# Onsager's bound, improved by the squares of the random-phase approximation: one C–S π bond and one lone pair of thioformaldehyde with its C–H3 and C–H4 bonds stretched to 1.30 Å

Thioformaldehyde (CH₂S, SMILES C=S), with its C–H3 and C–H4 bonds stretched from 1.08 to 1.30 Å. It lies in the yz plane. Bond lengths in Å: C–S 1.60. We keep 4 electrons in 3 localized RHF/cc-pVDZ orbitals, and freeze the other 20. Filled in the mean field: 1 = πx(C–S), 2 = py(S). Empty: 3 = πx*(C–S).

H = Σ h_pq E_pq + ½ Σ (pq|rs) (E_pq E_rs − δ_qr E_ps), where E_pq = a†_p↑ a_q↑ + a†_p↓ a_q↓. It is defined by these rounded integrals, in units of 5 millihartree, with h_pq = h_qp and (pq|rs) = (qp|rs) = (rs|pq). Any others are zero.
h11 = −309, h22 = −310, h33 = −250, h13 = 25
(11|11) = 82, (11|22) = 73, (11|33) = 81, (22|22) = 93, (22|33) = 67, (33|33) = 91
(12|12) = 3, (13|13) = 23, (23|23) = 2
(22|13) = −13, (33|13) = 12
(12|23) = −2

Proved bounds are rounded outwards, the gaps between them come from the printed numbers, and a number after “at most” is rounded up. Means, estimates and other approximate numbers below are rounded one at a time, so a list of them can miss its exact total in the last digit, and one that shows as zero may just be small. The bounds and gains that are used to compare choices come from unrounded coefficients, so a proof with rounded ones can differ from them. Choices that are combined are tuned again together, so their gains do not simply add.

The aim is to bound the lowest energy E of 4 electrons from below, by writing H as nonnegative operators plus a one-electron operator. Write E12 for E_pq with p = 1 and q = 2, n1 = E11, T12 = E12 + E21 and |A|² = A†A.

## The repulsion as a sum of squares

Measure the densities from their mean-field values: δn1 = n1 − 2, δn2 = n2 − 2 and δn3 = n3. Let X_pq be δn_p for p = q and T_pq for p < q, and W = ½ Σ (pq|rs) X_pq X_rs, summed over p ≤ q and r ≤ s. Then H − W = Σ h_pq E_pq + J − S. Here J is the mean field's Hartree potential less its Hartree energy, and S = ½ Σ (pr|rq) E_pq is the self-interaction:
J = −642 + 310 n1 + 332 n2 + 296 n3 − 26 T13
S = 54 n1 + 49 n2 + 58 n3 + 5 T13

Completing the square in each X in turn (a Cholesky factorization) writes W as a sum of squares of Hermitian operators, whose weights are all positive: δn1 41, δn2 14, δn3 5.0, T12 1.5, T13 3.9, T23 0.33. Dropping W, as Onsager did, leaves
H ≥ −642 − 53 n1 − 27 n2 − 12 n3 − 6 T13
A one-electron operator is least when the lowest eigenvectors of its matrix are filled with two electrons each. Its eigenvalues, rounded down, are −53.87, −27 and −11.14, so E ≥ −642 − 2·53.87 − 2·27 = −803.74. Here and below, weights and slacks are shown rounded, but the weights' signs and the bounds on the eigenvalues were checked in exact arithmetic.

## A trial state

H is small enough to diagonalize numerically, so we use the ground state and its energy to choose a short trial state, allowing up to seven configurations and 26 determinants in all. For an upper bound, mix these configurations, where |220⟩ means a†_1↑ a†_1↓ a†_2↑ a†_2↓ acting on the vacuum, and so on:
φ1 = |220⟩
φ2 = |022⟩
The determinant |220⟩ has the energy −2·309 − 2·310 + 82 + 93 + 4·73 − 2·3 = −777. By the Slater–Condon rules, the lower triangle of ⟨φi|H + 777|φj⟩ is
φ1: 0
φ2: 23, 105
Take ψ = 10 φ1 − 2 φ2. Then ⟨ψ|H + 777|ψ⟩ = −500 and ⟨ψ|ψ⟩ = 104, so E ≤ −777 − 500/104 ≤ −781.80.

## Where the slack is

Dropping W treats every X as if it could stay at zero. But in |220⟩ a transition density T_ia, from an orbital i to an emptier orbital a, has ⟨T_ia²⟩ = n_i − n_a, so the loss should be near ½ Σ (n_i − n_a)(ia|ia) = 23 + 2 = 25. The bounds are in fact about 21.94 apart, of which ⟨W⟩ in ψ is 17.04, and 4.89 is the one-electron operator's mean in ψ above its minimum. Rounding accounts for the remaining 0.01.

## Squares that nearly vanish on the ground state

The de-excitation E_ia gives zero on the mean-field state, so a square built around it wastes little. With a little T_ia added, w E_ia + c T_ia = (w + c) E_ia + c E_ai has the form of an annihilation operator of the random-phase approximation. For any C = Σ c_pq X_pq and w > 0,
|w E_ia + C|²/w = w E_ai E_ia + ½ (T_ia C + C T_ia) + C²/w + ½ [E_ai − E_ia, C].
The two middle terms come out of W. The commutator is a one-electron operator, by [E_pq, E_rs] = δ_qr E_ps − δ_ps E_rq. The first term has to be paid for by the gap between the two orbitals' levels, which are the coefficients of n_i and n_a in the bound on H above. The operator E_ai E_ia is at most 2, and vanishes if a is empty or i is full, so for any split w = u + v with u, v ≥ 0,
2u (2 − n_i) + 2v n_a − w E_ai E_ia ≥ 0.
Subtracting this from H raises level i by 2u and lowers level a by 2v. For an estimate take C = c T_ia alone. It uses up the term ½ K T_ia² of W, where K = (ia|ia), when c + c²/w = K/2, and its commutator c (n_a − n_i) then gains c for each electron that i has more than a. The levels meet when 2w + 2c reaches their gap Δ, which gives c = KΔ/(2K + 2Δ).

| excitation i → a | K | Δ | c | w | estimated gain |
| --- | --- | --- | --- | --- | --- |
| 1 → 3 | 23 | 41 | 7.37 | 13.1 | 14.7 |
| 2 → 3 | 2 | 15 | 0.9 | 6.6 | 1.8 |

Excitations that share an orbital have to share its distance from the Fermi level, so begin with the best set that share none, leaving out any that gains under a tenth as much as the largest. That is 1 → 3 alone, for an estimated gain of 14.7. Once T_ia² is used up, W can stay positive only if its other terms with T_ia go too. So each further X_pq enters C with about (ia|pq)/(1 + 2c/w), less whatever any other squares already take of that coupling. Since all the levels have to fit around one Fermi level, we take w and its split into u and v from a numerical optimization of every coefficient, and then tune them to suit this rule for C.

For 1 → 3 take u = 8.1 and v = 1.5:
32.4 − 16.2 n1 + 3 n3 − 9.6 E31E13 ≥ 0
|9.6 E13 + C13|²/9.6 ≥ 0, with C13 = 6.75 T13 − 5.4 δn2 + 5 δn3
½ [E31 − E13, C13] = −6.75 n1 + 6.75 n3 − 2.5 T13

Subtract all these nonnegative operators from H. An exact Cholesky factorization confirms that what remains of W is still a sum of squares. Its terms in the T_ia² are roughly
0.0039 T13² + 1.0 T23²
Dropping it leaves
H ≥ −674.4 − 30.05 n1 − 27 n2 − 21.75 n3 − 3.5 T13
Its eigenvalues, rounded down, are −31.33, −27 and −20.48, so E ≥ −674.4 − 2·31.33 − 2·27 = −791.06.

The lower bound is at most 9.26 below the upper bound. Evaluating each nonnegative part in ψ shows where that slack lies.

| part | slack |
| --- | --- |
| the bound on E31E13 | 0.74 |
| the square for 1 → 3 | 2.83 |
| what remains of W | 2.49 |
| the one-electron part | 3.20 |

## What to add next

- A square for another excitation takes its exchange integral out of W, but competes for the same gaps.
- The bound on E_ai E_ia is loose when both electrons have moved from i to a. Squares of pair operators can put that slack to use. A plain square leaves a loss of K − 2c = K²/(K + Δ), which is roughly twice the pair's true correlation energy, so they should win back about half of that.
- Any sum q of the δn is an integer, so q(q + 1) ≥ 0 and q(q − 1) ≥ 0. Subtracting a multiple of the first spends some of W to lower those orbitals' levels, and of the second to raise them, which can leave more room for u and v.
- A leftover term in T_ia lets the one-electron part mix i and a without paying any repulsion. Centring the squares on another density adds that density's potential, which can cancel the term.

With every coefficient optimized numerically, the inequalities used so far would give about −790.79. The table has a selection of candidates. The last column is how much each candidate would add to that, optimized in the same way (computed, not proved).

| candidate | evidence | gain |
| --- | --- | --- |
| a square for 2 → 3 | what remains of W's T23² term is 1.9 in ψ, and level 3 is now 5.3 above level 2 | 2.45 |
| pair squares for 1 → 3 | ½ K²/(K + Δ) ≈ 4.13 | 3.17 |
| an upward shift of levels 1 and 3 | now at −30.1 and −21.8 | 0.00 |
| a downward shift of level 2 | now at −27.0 | 0.00 |
| new centres | T13 has the coefficient −3.5, and level 3 is now 8.3 above level 1 | 3.57 |

Go through the best candidates in order of gain, keeping each that still adds enough to those already kept, up to three now and two more in a second and last round. What counts as enough is set afresh in each round, from its best gain and the distance to the upper bound. Take new centres, pair squares for 1 → 3 and a square for 2 → 3, for a bound of about −783.39.

After that the others would add: an upward shift of levels 1 and 3, 0.16; a downward shift of level 2, 0.16. None of these is much more than a tenth of the distance to the upper bound, so stop there.

## The improved proof

Start again from Onsager's form of H, with new weights and with operators D in place of the C. The weights are found as before, and the D follow the same rule as the C. With that rule and the rounding, the proof can fall short of the optimized bound.

With the pair operator P_p = a_p↓ a_p↑, the bound on E_ai E_ia still holds after subtracting 2u |P_i†|² + 2v |P_a|². Put in their place 2u |P_i† + t P_a†|² + 2v |P_a + t P_i|², which nearly vanish if −t is near the amplitude for moving the pair from i to a. Since 2 (P_a†P_i + P_i†P_a) = T_ia² − 2 E_ai E_ia + n_a − n_i, 2|P_i|² ≤ n_i and 2|P_a†|² ≤ 2 − n_a, that gives
2u (2 − n_i) + 2v n_a + ½ s (T_ia² + n_a − n_i) + u t² (2 − n_a) + v t² n_i − w E_ai E_ia ≥ 0,
where s = 2 (u + v) t and w = u + v + s. We round u t² and v t² up.

For 1 → 3 take u = 11.8, v = 0 and s = 6.7, so that t ≈ 0.28:
49.12 − 26.95 n1 + 2.39 n3 + 3.35 T13² − 18.5 E31E13 ≥ 0
|18.5 E13 + D13|²/18.5 ≥ 0, with D13 = 6.12 T13 − 7.8 δn2 + 7.2 δn3
½ [E31 − E13, D13] = −6.12 n1 + 6.12 n3 − 3.6 T13

For 2 → 3 take u = 3.8 and v = 0:
15.2 − 7.6 n2 − 3.8 E32E23 ≥ 0
|3.8 E23 + D23|²/3.8 ≥ 0, with D23 = 0.82 T23 − 1.4 T12
½ [E32 − E23, D23] = −0.82 n2 + 0.82 n3 − 0.7 T13

To recentre, replace each X by X − x in the D and in what remains of W, and each E_ia in its square by E_ia − x_ia/2. These squares stay nonnegative, and the commutators don't change. The x are tuned numerically along with the weights, and x_ia tends to have the opposite sign to the leftover coefficient of T_ia:
−0.12 for δn1, −0.02 for δn2, 0.16 for δn3, −0.02 for T13
The old squares minus the new ones is linear in the X, and joins the one-electron part. It is Σ (pq|rs) x_pq (X_rs − ½ x_rs) + ½ Σ (w − 2s) x_ia (T_ia − ½ x_ia). That comes to
−4.18091 + 1.66 n1 + 0.36 n2 + 3.26 n3 + 1.669 T13

Subtract all these nonnegative operators from H. An exact Cholesky factorization confirms that what remains of W is still a sum of squares. Its terms in the T_ia² are roughly
0.0054 T13² + 0.0031 T23²
Dropping it leaves
H ≥ −710.50091 − 18.27 n1 − 18.22 n2 − 18.07 n3 − 0.031 T13
Its eigenvalues, rounded down, are −18.28, −18.22 and −18.07, so E ≥ −710.50091 − 2·18.28 − 2·18.22 = −783.50091.

The lower bound is at most 1.71 below the upper bound. Evaluating each nonnegative part in ψ shows where that slack lies.

| part | slack |
| --- | --- |
| the bound on E31E13 | 0.18 |
| the square for 1 → 3 | 0.57 |
| the bound on E32E23 | 0.00 |
| the square for 2 → 3 | 0.38 |
| what remains of W | 0.53 |
| the one-electron part | 0.04 |
| rounding of the total and of the rows above | 0.01 |

## Result

So, rounding outwards, −783.51 ≤ E ≤ −781.80 is proved for this Hamiltonian. The window is 1.71 wide (about 8.6 millihartree), against the 4.8 by which the upper bound lies below the mean-field determinant. Diagonalizing in floating point gives E ≈ −781.91, which isn't part of the proof.

# The same method for 4 electrons in 3 orbitals of thioformaldehyde with its C–H3 and C–H4 bonds stretched to 2.25 Å

Thioformaldehyde (CH₂S, SMILES C=S), with its C–H3 and C–H4 bonds stretched from 1.08 to 2.25 Å. It lies in the yz plane. Bond lengths in Å: C–S 1.60. We keep 4 electrons in 3 localized RHF/cc-pVDZ orbitals, and freeze the other 20. Filled in the mean field: 1 = πx(C–S), 2 = πy(C–S). Empty: 3 = πx*(C–S).

H = Σ h_pq E_pq + ½ Σ (pq|rs) (E_pq E_rs − δ_qr E_ps), where E_pq = a†_p↑ a_q↑ + a†_p↓ a_q↓. It is defined by these rounded integrals, in units of 5 millihartree, with h_pq = h_qp and (pq|rs) = (qp|rs) = (rs|pq). Any others are zero.
h11 = −320, h22 = −318, h33 = −254, h13 = 18
(11|11) = 84, (11|22) = 76, (11|33) = 79, (22|22) = 86, (22|33) = 69, (33|33) = 95
(12|12) = 4, (13|13) = 22, (23|23) = 2
(11|13) = −3, (22|13) = −8, (33|13) = 15
(12|23) = −2

The aim is to bound the lowest energy E of 4 electrons from below, by writing H as nonnegative operators plus a one-electron operator.

## The repulsion as a sum of squares

Measure the densities from their mean-field values: δn1 = n1 − 2, δn2 = n2 − 2 and δn3 = n3. Then H − W = Σ h_pq E_pq + J − S.
J = −644 + 320 n1 + 324 n2 + 296 n3 − 22 T13
S = 55 n1 + 46 n2 + 59.5 n3 + 5 T13

Completing the square in each X in turn (a Cholesky factorization) writes W as a sum of squares of Hermitian operators, whose weights are all positive: δn1 42, δn2 8.6, δn3 10, T12 2.0, T13 3.0, T23 0.50. Dropping W, as Onsager did, leaves
H ≥ −644 − 55 n1 − 40 n2 − 17.5 n3 − 9 T13
Its eigenvalues, rounded down, are −57.05, −40 and −15.46, so E ≥ −644 − 2·57.05 − 2·40 = −838.1.

## A trial state

H is small enough to diagonalize numerically, so we use the ground state and its energy to choose a short trial state, allowing up to seven configurations and 26 determinants in all. For an upper bound, mix these configurations, where |↑2↓⟩ means a†_1↑ a†_2↑ a†_2↓ a†_3↓ acting on the vacuum, and so on:
φ1 = |220⟩
φ2 = |022⟩
φ3 = |↑2↓⟩ − |↓2↑⟩
The determinant |220⟩ has the energy −2·320 − 2·318 + 84 + 86 + 4·76 − 2·4 = −810. By the Slater–Condon rules, the lower triangle of ⟨φi|H + 810|φj⟩ is
φ1: 0
φ2: 22, 119
φ3: 2, 38, 142
Take ψ = 50 φ1 − 9 φ2 + 2 φ3. Then ⟨ψ|H + 810|ψ⟩ = −10561 and ⟨ψ|ψ⟩ = 2589, so E ≤ −810 − 10561/2589 ≤ −814.07.

## Where the slack is

Dropping W treats every X as if it could stay at zero. But in |220⟩ a transition density T_ia, from an orbital i to an emptier orbital a, has ⟨T_ia²⟩ = n_i − n_a, so the loss should be near ½ Σ (n_i − n_a)(ia|ia) = 22 + 2 = 24. The bounds are in fact about 24.03 apart, of which ⟨W⟩ in ψ is 18.60, and 5.42 is the one-electron operator's mean in ψ above its minimum. Rounding accounts for the remaining 0.01.

## Squares that nearly vanish on the ground state

| excitation i → a | K | Δ | c | w | estimated gain |
| --- | --- | --- | --- | --- | --- |
| 1 → 3 | 22 | 37.5 | 6.93 | 11.8 | 13.9 |
| 2 → 3 | 2 | 22.5 | 0.92 | 10.3 | 1.8 |

Excitations that share an orbital have to share its distance from the Fermi level, so begin with the best set that share none, leaving out any that gains under a tenth as much as the largest. That is 1 → 3 alone, for an estimated gain of 13.9. Once T_ia² is used up, W can stay positive only if its other terms with T_ia go too. So each further X_pq enters C with about (ia|pq)/(1 + 2c/w), less whatever any other squares already take of that coupling.

For 1 → 3 take u = 4.5 and v = 3:
18 − 9 n1 + 6 n3 − 7.5 E31E13 ≥ 0
|7.5 E13 + C13|²/7.5 ≥ 0, with C13 = 6.07 T13 − 1.1 δn1 − 3.1 δn2 + 5.7 δn3
½ [E31 − E13, C13] = −6.07 n1 + 6.07 n3 − 3.4 T13

Subtract all these nonnegative operators from H. An exact Cholesky factorization confirms that what remains of W is still a sum of squares. Its terms in the T_ia² are roughly
0.017 T13² + 1.0 T23²
Dropping it leaves
H ≥ −662 − 39.93 n1 − 40 n2 − 29.57 n3 − 5.6 T13
Its eigenvalues, rounded down, are −42.38, −40 and −27.13, so E ≥ −662 − 2·42.38 − 2·40 = −826.76.

The lower bound is at most 12.69 below the upper bound.

| part | slack |
| --- | --- |
| the bound on E31E13 | 0.47 |
| the square for 1 → 3 | 4.56 |
| what remains of W | 2.78 |
| the one-electron part | 4.87 |
| rounding of the total and of the rows above | 0.01 |

## What to add next

With every coefficient optimized numerically, the inequalities used so far would give about −826.24. The table has a selection of candidates. The last column is how much each candidate would add to that, optimized in the same way (computed, not proved).

| candidate | evidence | gain |
| --- | --- | --- |
| a square for 2 → 3 | what remains of W's T23² term is 1.9 in ψ, and level 3 is now 10.4 above level 2 | 3.06 |
| pair squares for 1 → 3 | ½ K²/(K + Δ) ≈ 4.07 | 3.72 |
| a downward shift of levels 1 and 3 | now at −39.9 and −29.6 | 0.00 |
| an upward shift of levels 1 and 3 | now at −39.9 and −29.6 | 0.00 |
| new centres | T13 has the coefficient −5.6, and level 3 is now 10.4 above level 1 | 6.19 |

Take new centres, pair squares for 1 → 3 and a square for 2 → 3, for a bound of about −816.12.

After that the others would add: a downward shift of levels 1 and 3, 0.00; an upward shift of levels 1 and 3, 0.05. None of these is much more than a tenth of the distance to the upper bound, so stop there.

## The improved proof

Start again from Onsager's form of H, with new weights and with operators D in place of the C.

For 1 → 3 take u = 11.3, v = 0 and s = 5.6, so that t ≈ 0.25:
46.6 − 25.4 n1 + 2.1 n3 + 2.8 T13² − 16.9 E31E13 ≥ 0
|16.9 E13 + D13|²/16.9 ≥ 0, with D13 = 6.03 T13 − 1.7 δn1 − 4.7 δn2 + 8.7 δn3
½ [E31 − E13, D13] = −6.03 n1 + 6.03 n3 − 5.2 T13

For 2 → 3 take u = 8.1 and v = 0:
32.4 − 16.2 n2 − 8.1 E32E23 ≥ 0
|8.1 E23 + D23|²/8.1 ≥ 0, with D23 = 0.89 T23 − 1.6 T12
½ [E32 − E23, D23] = −0.89 n2 + 0.89 n3 − 0.8 T13

To recentre, replace each X by X − x in the D and in what remains of W, and each E_ia in its square by E_ia − x_ia/2. The x are tuned numerically along with the weights, and x_ia tends to have the opposite sign to the leftover coefficient of T_ia:
−0.12 for δn1, 0.14 for δn3, 0.02 for T13
The old squares minus the new ones is linear in the X, and joins the one-electron part. It is Σ (pq|rs) x_pq (X_rs − ½ x_rs) + ½ Σ (w − 2s) x_ia (T_ia − ½ x_ia). That comes to
−2.86277 + 0.92 n1 + 0.38 n2 + 4.12 n3 + 2.957 T13

Subtract all these nonnegative operators from H. An exact Cholesky factorization confirms that what remains of W is still a sum of squares. Its terms in the T_ia² are roughly
0.018 T13² + 0.012 T23²
Dropping it leaves
H ≥ −725.86277 − 22.65 n1 − 22.53 n2 − 22.4 n3 − 0.043 T13
Its eigenvalues, rounded down, are −22.66, −22.53 and −22.4, so E ≥ −725.86277 − 2·22.66 − 2·22.53 = −816.24277.

The lower bound is at most 2.18 below the upper bound.

| part | slack |
| --- | --- |
| the bound on E31E13 | 0.11 |
| the square for 1 → 3 | 1.08 |
| the bound on E32E23 | 0.00 |
| the square for 2 → 3 | 0.23 |
| what remains of W | 0.71 |
| the one-electron part | 0.03 |
| rounding of the total and of the rows above | 0.02 |

## Result

So, rounding outwards, −816.25 ≤ E ≤ −814.07 is proved for this Hamiltonian. The window is 2.18 wide (about 11 millihartree), against the 4.07 by which the upper bound lies below the mean-field determinant. Diagonalizing in floating point gives E ≈ −814.11, which isn't part of the proof.

# The same method for 4 electrons in 3 orbitals of thioformaldehyde with its C–H3 and C–H4 bonds stretched to 2.80 Å

Thioformaldehyde (CH₂S, SMILES C=S), with its C–H3 and C–H4 bonds stretched from 1.08 to 2.80 Å. It lies in the yz plane. Bond lengths in Å: C–S 1.60. We keep 4 electrons in 3 localized RHF/cc-pVDZ orbitals, and freeze the other 20. Filled in the mean field: 1 = πx(C–S), 2 = πy(C–S). Empty: 3 = πx*(C–S).

H = Σ h_pq E_pq + ½ Σ (pq|rs) (E_pq E_rs − δ_qr E_ps), where E_pq = a†_p↑ a_q↑ + a†_p↓ a_q↓. It is defined by these rounded integrals, in units of 5 millihartree, with h_pq = h_qp and (pq|rs) = (qp|rs) = (rs|pq). Any others are zero.
h11 = −323, h22 = −323, h33 = −255, h13 = 13
(11|11) = 84, (11|22) = 77, (11|33) = 78, (22|22) = 85, (22|33) = 71, (33|33) = 98
(12|12) = 4, (13|13) = 20, (23|23) = 2
(11|13) = −5, (22|13) = −5, (33|13) = 16
(12|23) = −1

The aim is to bound the lowest energy E of 4 electrons from below, by writing H as nonnegative operators plus a one-electron operator.

## The repulsion as a sum of squares

Measure the densities from their mean-field values: δn1 = n1 − 2, δn2 = n2 − 2 and δn3 = n3. Then H − W = Σ h_pq E_pq + J − S.
J = −646 + 322 n1 + 324 n2 + 298 n3 − 20 T13
S = 54 n1 + 45.5 n2 + 60 n3 + 5 T13

Completing the square in each X in turn (a Cholesky factorization) writes W as a sum of squares of Hermitian operators, whose weights are all positive: δn1 42, δn2 7.2, δn3 13, T12 2.0, T13 1.5, T23 0.88. Dropping W, as Onsager did, leaves
H ≥ −646 − 55 n1 − 44.5 n2 − 17 n3 − 12 T13
Its eigenvalues, rounded down, are −58.48, −44.5 and −13.53, so E ≥ −646 − 2·58.48 − 2·44.5 = −851.96.

## A trial state

H is small enough to diagonalize numerically, so we use the ground state and its energy to choose a short trial state, allowing up to seven configurations and 26 determinants in all. For an upper bound, mix these configurations, where |↑2↓⟩ means a†_1↑ a†_2↑ a†_2↓ a†_3↓ acting on the vacuum, and so on:
φ1 = |220⟩
φ2 = |022⟩
φ3 = |↑2↓⟩ − |↓2↑⟩
The determinant |220⟩ has the energy −2·323 − 2·323 + 84 + 85 + 4·77 − 2·4 = −823. By the Slater–Condon rules, the lower triangle of ⟨φi|H + 823|φj⟩ is
φ1: 0
φ2: 20, 130
φ3: −2, 40, 144
Take ψ = 50 φ1 − 8 φ2 + 3 φ3. Then ⟨ψ|H + 823|ψ⟩ = −8904 and ⟨ψ|ψ⟩ = 2582, so E ≤ −823 − 8904/2582 ≤ −826.44.

## Where the slack is

Dropping W treats every X as if it could stay at zero. But in |220⟩ a transition density T_ia, from an orbital i to an emptier orbital a, has ⟨T_ia²⟩ = n_i − n_a, so the loss should be near ½ Σ (n_i − n_a)(ia|ia) = 20 + 2 = 22. The bounds are in fact about 25.52 apart, of which ⟨W⟩ in ψ is 18.75, and 6.77 is the one-electron operator's mean in ψ above its minimum.

## Squares that nearly vanish on the ground state

| excitation i → a | K | Δ | c | w | estimated gain |
| --- | --- | --- | --- | --- | --- |
| 1 → 3 | 20 | 38 | 6.552 | 12.4 | 13.1 |
| 2 → 3 | 2 | 27.5 | 0.93 | 12.8 | 1.9 |

Excitations that share an orbital have to share its distance from the Fermi level, so begin with the best set that share none, leaving out any that gains under a tenth as much as the largest. That is 1 → 3 alone, for an estimated gain of 13.1. Once T_ia² is used up, W can stay positive only if its other terms with T_ia go too. So each further X_pq enters C with about (ia|pq)/(1 + 2c/w), less whatever any other squares already take of that coupling.

For 1 → 3 take u = 3.5 and v = 3.3:
14 − 7 n1 + 6.6 n3 − 6.8 E31E13 ≥ 0
|6.8 E13 + C13|²/6.8 ≥ 0, with C13 = 5.51 T13 − 1.9 δn1 − 1.9 δn2 + 6.1 δn3
½ [E31 − E13, C13] = −5.51 n1 + 5.51 n3 − 4 T13

Subtract all these nonnegative operators from H. An exact Cholesky factorization confirms that what remains of W is still a sum of squares. Its terms in the T_ia² are roughly
0.025 T13² + 1.0 T23²
Dropping it leaves
H ≥ −660 − 42.49 n1 − 44.5 n2 − 29.11 n3 − 8 T13
Its eigenvalues, rounded down, are −46.23, −44.5 and −25.38, so E ≥ −660 − 2·46.23 − 2·44.5 = −841.46.

The lower bound is at most 15.02 below the upper bound.

| part | slack |
| --- | --- |
| the bound on E31E13 | 0.34 |
| the square for 1 → 3 | 5.43 |
| what remains of W | 2.57 |
| the one-electron part | 6.67 |
| rounding of the total and of the rows above | 0.01 |

## What to add next

With every coefficient optimized numerically, the inequalities used so far would give about −841.03. The table has a selection of candidates. The last column is how much each candidate would add to that, optimized in the same way (computed, not proved).

| candidate | evidence | gain |
| --- | --- | --- |
| a square for 2 → 3 | what remains of W's T23² term is 1.9 in ψ, and level 3 is now 15.4 above level 2 | 2.73 |
| pair squares for 1 → 3 | ½ K²/(K + Δ) ≈ 3.45 | 3.91 |
| a downward shift of levels 1 and 3 | now at −42.5 and −29.1 | 0.00 |
| an upward shift of levels 1 and 3 | now at −42.5 and −29.1 | 0.00 |
| new centres | T13 has the coefficient −8.0, and level 3 is now 13.4 above level 1 | 8.97 |

Take new centres, pair squares for 1 → 3 and a square for 2 → 3, for a bound of about −828.19.

After that the others would add: a downward shift of levels 1 and 3, 0.00; an upward shift of levels 1 and 3, 0.03. None of these is much more than a tenth of the distance to the upper bound, so stop there.

## The improved proof

Start again from Onsager's form of H, with new weights and with operators D in place of the C.

For 1 → 3 take u = 13, v = 0 and s = 6.1, so that t ≈ 0.23:
53.44 − 29.05 n1 + 2.33 n3 + 3.05 T13² − 19.1 E31E13 ≥ 0
|19.1 E13 + D13|²/19.1 ≥ 0, with D13 = 5.41 T13 − 3.2 δn1 − 3.2 δn2 + 10.2 δn3
½ [E31 − E13, D13] = −5.41 n1 + 5.41 n3 − 6.7 T13

For 2 → 3 take u = 11.5 and v = 0:
46 − 23 n2 − 11.5 E32E23 ≥ 0
|11.5 E23 + D23|²/11.5 ≥ 0, with D23 = 0.92 T23 − 0.9 T12
½ [E32 − E23, D23] = −0.92 n2 + 0.92 n3 − 0.45 T13

To recentre, replace each X by X − x in the D and in what remains of W, and each E_ia in its square by E_ia − x_ia/2. The x are tuned numerically along with the weights, and x_ia tends to have the opposite sign to the leftover coefficient of T_ia:
−0.12 for δn1, 0.12 for δn3, 0.1 for T13
The old squares minus the new ones is linear in the X, and joins the one-electron part. It is Σ (pq|rs) x_pq (X_rs − ½ x_rs) + ½ Σ (w − 2s) x_ia (T_ia − ½ x_ia). That comes to
4.32355 − 1.22 n1 − 1.22 n2 + 4 n3 + 4.865 T13

Subtract all these nonnegative operators from H. An exact Cholesky factorization confirms that what remains of W is still a sum of squares. Its terms in the T_ia² are roughly
0.0076 T13² + 0.0064 T23²
Dropping it leaves
H ≥ −741.11645 − 21.76 n1 − 21.8 n2 − 21.66 n3 + 0.015 T13
Its eigenvalues, rounded down, are −21.8, −21.77 and −21.66, so E ≥ −741.11645 − 2·21.8 − 2·21.77 = −828.25645.

The lower bound is at most 1.82 below the upper bound.

| part | slack |
| --- | --- |
| the bound on E31E13 | 0.15 |
| the square for 1 → 3 | 0.95 |
| the bound on E32E23 | 0.00 |
| the square for 2 → 3 | 0.16 |
| what remains of W | 0.51 |
| the one-electron part | 0.03 |
| rounding of the total and of the rows above | 0.02 |

## Result

So, rounding outwards, −828.26 ≤ E ≤ −826.44 is proved for this Hamiltonian. The window is 1.82 wide (about 9.1 millihartree), against the 3.44 by which the upper bound lies below the mean-field determinant. Diagonalizing in floating point gives E ≈ −826.47, which isn't part of the proof.